Exactly solvable pieces for the SU(3) Heisenberg model on the Cairo pentagonal lattice with centred pentagons, J = (1, 1, 1, 1, 1)

SU(3) spins, each with three colours, sit on the infinite Cairo pentagonal lattice with centred pentagons. Its 2D cell has ten sites (A1, A2, B1 to B4, C1 to C4), and B3(0,−1) is B3 shifted by (0,−1) cells. Each cell's 30 bonds form five symmetry classes:
class 1, J₁ = 1: A1–B1, A1–B2, A1–B3(0,−1), A1–B4, A2–B1(1,1), A2–B2(1,0), A2–B3, A2–B4 (making a connected net)
class 2, J₂ = 1: B1–B4(−1,0), B2–B3 (making dimers)
class 3, J₃ = 1: A1–C1, A1–C2, A1–C3, A1–C4, A2–C1, A2–C2(0,1), A2–C3(1,1), A2–C4(1,0) (spokes, making a connected net)
class 4, J₄ = 1: B1–C3, B2–C4, B3–C2(0,1), B4–C1 (spokes, making dimers)
class 5, J₅ = 1: B1–C2(−1,0), B1–C4, B2–C1, B2–C3(0,1), B3–C1, B3–C3(0,1), B4–C2, B4–C4(1,0) (spokes, making squares)
H = Σ J Pᵢⱼ counts each bond once, and Pᵢⱼ swaps two sites' colours. Bound the ground-state energy per site, e.

Decimal bounds are rounded outwards (lower ones down, upper ones up). Gaps and percentages come from the printed numbers.

Let pₖ be the mean of ⟨P⟩ over class k. The classes have 4/5, 1/5, 4/5, 2/5 and 4/5 bonds per site, so e = (4/5)p₁ + (1/5)p₂ + (4/5)p₃ + (2/5)p₄ + (4/5)p₅. An operator inequality on a small piece, averaged over its symmetry copies, constrains p₁, p₂, p₃, p₄ and p₅ in any state. Minimizing e under such constraints gives a lower bound. A piece's sites are numbered as listed. The sum C of all swaps within a set equals Σ (column − row) over the boxes of its Young diagram, which has at most three rows, and subsets' diagrams combine by the Littlewood–Richardson rule. Diagrams are given by row lengths, in the order of the C terms.

Single bonds allow −1 ≤ p₁, p₂, p₃, p₄, p₅ ≤ 1, so e ≥ −3, with the optimum p = (−1, −1, −1, −1, −1).

Stars.
(a) On the five-arm star {C1, A1, A2, B2, B3, B4}, P₁₂+P₁₃+P₁₄+P₁₅+P₁₆ = C(1…6) − C(2…6) has minimum −2, at [3,2,1] [3,2] (C = 0, 2) and [4,1,1] [4,1] (C = 3, 5), and next −1, for example at [2³] [2,2,1] (C = −3, −2). Its bonds 1–2, 1–3 (class 3), 1–6 (class 4) and 1–4, 1–5 (class 5) give 2p₃ + p₄ + 2p₅ ≥ −2, which the last optimum's −5 violates.
(b) On the six-arm star {B1, A1, C3, C4, B4(−1,0), C2(−1,0), A2(−1,−1)}, P₁₂+P₁₃+P₁₄+P₁₅+P₁₆+P₁₇ = C(1…7) − C(2…7) has minimum −2, at [3,3,1] [3,3] (C = 1, 3), [4,2,1] [4,2] (C = 3, 5) and [5,1,1] [5,1] (C = 7, 9), and next −1. Its bonds 1–2, 1–7 (class 1), 1–5 (class 2), 1–3 (class 4) and 1–4, 1–6 (class 5) give 2p₁ + p₂ + p₄ + 2p₅ ≥ −2, which the last optimum's −6 violates.
(c) On the eight-arm star {A1, B1, B2, B4, C1, C2, C3, C4, B3(0,−1)}, P₁₂+P₁₃+P₁₄+P₁₅+P₁₆+P₁₇+P₁₈+P₁₉ = C(1…9) − C(2…9) has minimum −2, at [4,4,1] [4,4] (C = 6, 8), [5,3,1] [5,3] (C = 8, 10), [6,2,1] [6,2] (C = 12, 14) and others, and next −1. Its bonds 1–2, 1–3, 1–4, 1–9 (class 1) and 1–5, 1–6, 1–7, 1–8 (class 3) give 4p₁ + 4p₃ ≥ −2, which the last optimum's −8 violates.
By (a), (b) and (c), e = (1/5)(2p₃ + p₄ + 2p₅) + (1/5)(2p₁ + p₂ + p₄ + 2p₅) + (1/10)(4p₁ + 4p₃) ≥ −2/5 − 2/5 − 1/5 = −1, now at p = (−1/4, 0, −1/4, 0, −3/4).

Simplices gain nothing, as p = (−1/4, 0, −1/4, 0, −3/4) still satisfies all 3 inequalities kept for these pieces, which aren't listed here.

Complete multipartite pieces.
(d) On the square {A1, A2, B4, C1} (opposite corners first), P₁₃+P₁₄+P₂₃+P₂₄ = C(1…4) − C(3,4) − C(1,2) has minimum −2, at [2,1,1] [2] [1,1] (C = −2, 1, −1) and [2,2] [2] [2] (C = 0, 1, 1), up to swapping like groups of sites, and next 0, for example at [2,1,1] [1,1] [1,1] (C = −2, −1, −1). Its bonds 1–3, 2–3 (class 1) and 1–4, 2–4 (class 3) give 2p₁ + 2p₃ ≥ −2, which the last optimum's −1 satisfies.
They gain nothing, as p = (0, −1, −1/2, 0, −1/2) has the same energy and satisfies the earlier ones and all 5 inequalities kept for these pieces. The others aren't listed here.

Pieces with weighted inner bonds gain nothing, as p = (0, −1, −1/2, 0, −1/2) still satisfies all 138 inequalities kept for these pieces, which aren't listed here.

Trial states give upper bounds.
A group of n sites, antisymmetrized in n colours, has P = −1 inside. Between groups of n and m sites with s colours in common, ⟨P⟩ = s/(nm).
Colour {A1, C1} with 1,2, {A2, B3} with 2,3, {B1, C4} with 1,2, {B2, C3(0,1)} with 1,3 and {B4, C2} with 1,3, and repeat in every cell. Then p₁ = (−1 + 6 × 1/4 + 1/2)/8 = 1/8, p₂ = 1/4, p₃ = (−1 + 6 × 1/4 + 1/2)/8 = 1/8, p₄ = 1/4 and p₅ = (3 × (−1) + 5 × 1/4)/8 = −7/32, so e ≤ 7/40 = 0.175.
Colour {A1, B4, C1} with 1,2,3, {A2, C2(0,1), B1(1,1)} with 1,2,3, {B2, C4} with 1,2 and {B3, C3(0,1)} with 1,3, and repeat in every cell. Then p₁ = (2 × (−1) + 6 × 1/3)/8 = 0, p₂ = (1/4 + 1/3)/2 = 7/24, p₃ = (2 × (−1) + 6 × 1/3)/8 = 0, p₄ = (2 × (−1) + 2 × 1/3)/4 = −1/3 and p₅ = (2 × (−1) + 1/4 + 5 × 1/3)/8 = −1/96, so e ≤ −1/12 < −0.0833.
Random colours have e = 1, and the second state gains 13/12 on that.

Each row keeps the pieces above it, except in the last column. Gaps run from the exact fractions above to the −1/12 of the second state, relative to that gain.
pieces added | inequalities kept for these pieces (the strongest for each left side) | e ≥ | gap | e ≥ from these and single bonds
single bonds | 10 | −3.0000 | 269% | −3.0000
stars | 43 | −1.0000 | 85% | −1.0000
simplices | 3 | −1.0000 | 85% | −3.0000
complete multipartite pieces | 5 | −1.0000 | 85% | −1.5000
pieces with weighted inner bonds | 138 | −1.0000 | 85% | −1.3800
The last column also rests on:
  2p₃ + p₄ + p₅ ≥ −2, from equal weights on the square {A1, B1, C3, C4} (opposite corners first)
  p₁ + p₂ + p₃ + p₅ ≥ −2, from equal weights on the square {A1, B3, B2, C1} (opposite corners first)
  2p₁ + p₄ + p₅ ≥ −2, from equal weights on the square {A1, C1, B2, B4} (opposite corners first)
  4p₅ ≥ −2, from equal weights on the square {B1, B4(−1,0), C4, C2(−1,0)} (opposite corners first)
  2p₁ + 6p₃ + p₄ ≥ −5, from weights 3 (2–3, 2–4) and 1 (1–2, 1–3, 1–4) on the braced square {B1, C3, A1, A2(−1,−1)}
  6p₁ + 2p₃ + p₄ ≥ −5, from weights 3 (2–3, 2–4) and 1 (1–2, 1–3, 1–4) on the braced square {C1, B4, A1, A2}
  3p₁ + p₃ + 2p₄ + 2p₅ ≥ −4, from weights 2 (3–4, 3–5) and 1 (1–2, 1–3, 1–4, 1–5) on the 5-site piece {A1, B1, C1, B2, B4}
  2p₁ + p₂ + 4p₃ + p₄ ≥ −4, from weights 2 (3–4, 3–5) and 1 (1–2, 1–3, 1–4, 1–5) on the 5-site piece {B1, B4(−1,0), C3, A1, A2(−1,−1)}
  2p₁ + p₂ + p₄ + 4p₅ ≥ −3, from weights 1 (1–2, 1–3, 1–4, 1–5, 1–6, 1–7, 5–6, 5–7) on the 7-site piece {B1, A1, C3, A2(−1,−1), B4(−1,0), C4, C2(−1,0)}
  for complete multipartite pieces, e = (1/10)(2p₁ + 2p₃) + (1/5)(2p₃ + p₄ + p₅) + (1/5)(p₁ + p₂ + p₃ + p₅) + (1/5)(2p₁ + p₄ + p₅) + (1/20)(4p₅) ≥ −1/5 − 2/5 − 2/5 − 2/5 − 1/10 = −3/2
  for pieces with weighted inner bonds, e = (11/100)(2p₁ + 6p₃ + p₄) + (1/100)(6p₁ + 2p₃ + p₄) + (1/25)(3p₁ + p₃ + 2p₄ + 2p₅) + (1/50)(2p₁ + p₂ + 4p₃ + p₄) + (9/50)(2p₁ + p₂ + p₄ + 4p₅) ≥ −11/20 − 1/20 − 4/25 − 2/25 − 27/50 = −69/50
Of the inequalities kept in all rows together, 176 aren't printed above, as no bound in the table needs them.

So −1.0000 ≤ e ≤ −0.0833. The second state leaves slack 79/48 in (a), 31/16 in (b) and 2 in (c). Multiplied by 1/5, 1/5 and 1/10, that is 36%, 42% and 22% of the gap of 11/12.

With unweighted pieces alone, the bound depends on the number of colours as follows:
colours | inequalities that decide | e ≥
2 | p₁ + p₃ + p₅ ≥ 0 (triangle); p₂ + 2p₅ ≥ 0 (triangle); p₁ + p₃ + p₄ ≥ 0 (triangle) | 0
3 | 2p₃ + p₄ + 2p₅ ≥ −2 (five-arm star); 2p₁ + p₂ + p₄ + 2p₅ ≥ −2 (six-arm star); 4p₁ + 4p₃ ≥ −2 (eight-arm star) | −1
4 | 2p₃ + p₄ + 2p₅ ≥ −3 (five-arm star); 2p₁ + p₂ + p₄ + 2p₅ ≥ −3 (six-arm star); 4p₁ + 4p₃ ≥ −3 (eight-arm star) | −3/2
5 | 2p₃ + p₄ + 2p₅ ≥ −4 (five-arm star); 2p₁ + p₂ + p₄ + 2p₅ ≥ −4 (six-arm star); 4p₁ + 4p₃ ≥ −4 (eight-arm star) | −2
6 | p₂ ≥ −1 (bond); p₄ ≥ −1 (bond); p₅ ≥ −1 (bond); 4p₁ + 4p₃ ≥ −5 (eight-arm star) | −12/5
8 | p₂ ≥ −1 (bond); p₄ ≥ −1 (bond); p₅ ≥ −1 (bond); 4p₁ + 4p₃ ≥ −7 (eight-arm star) | −14/5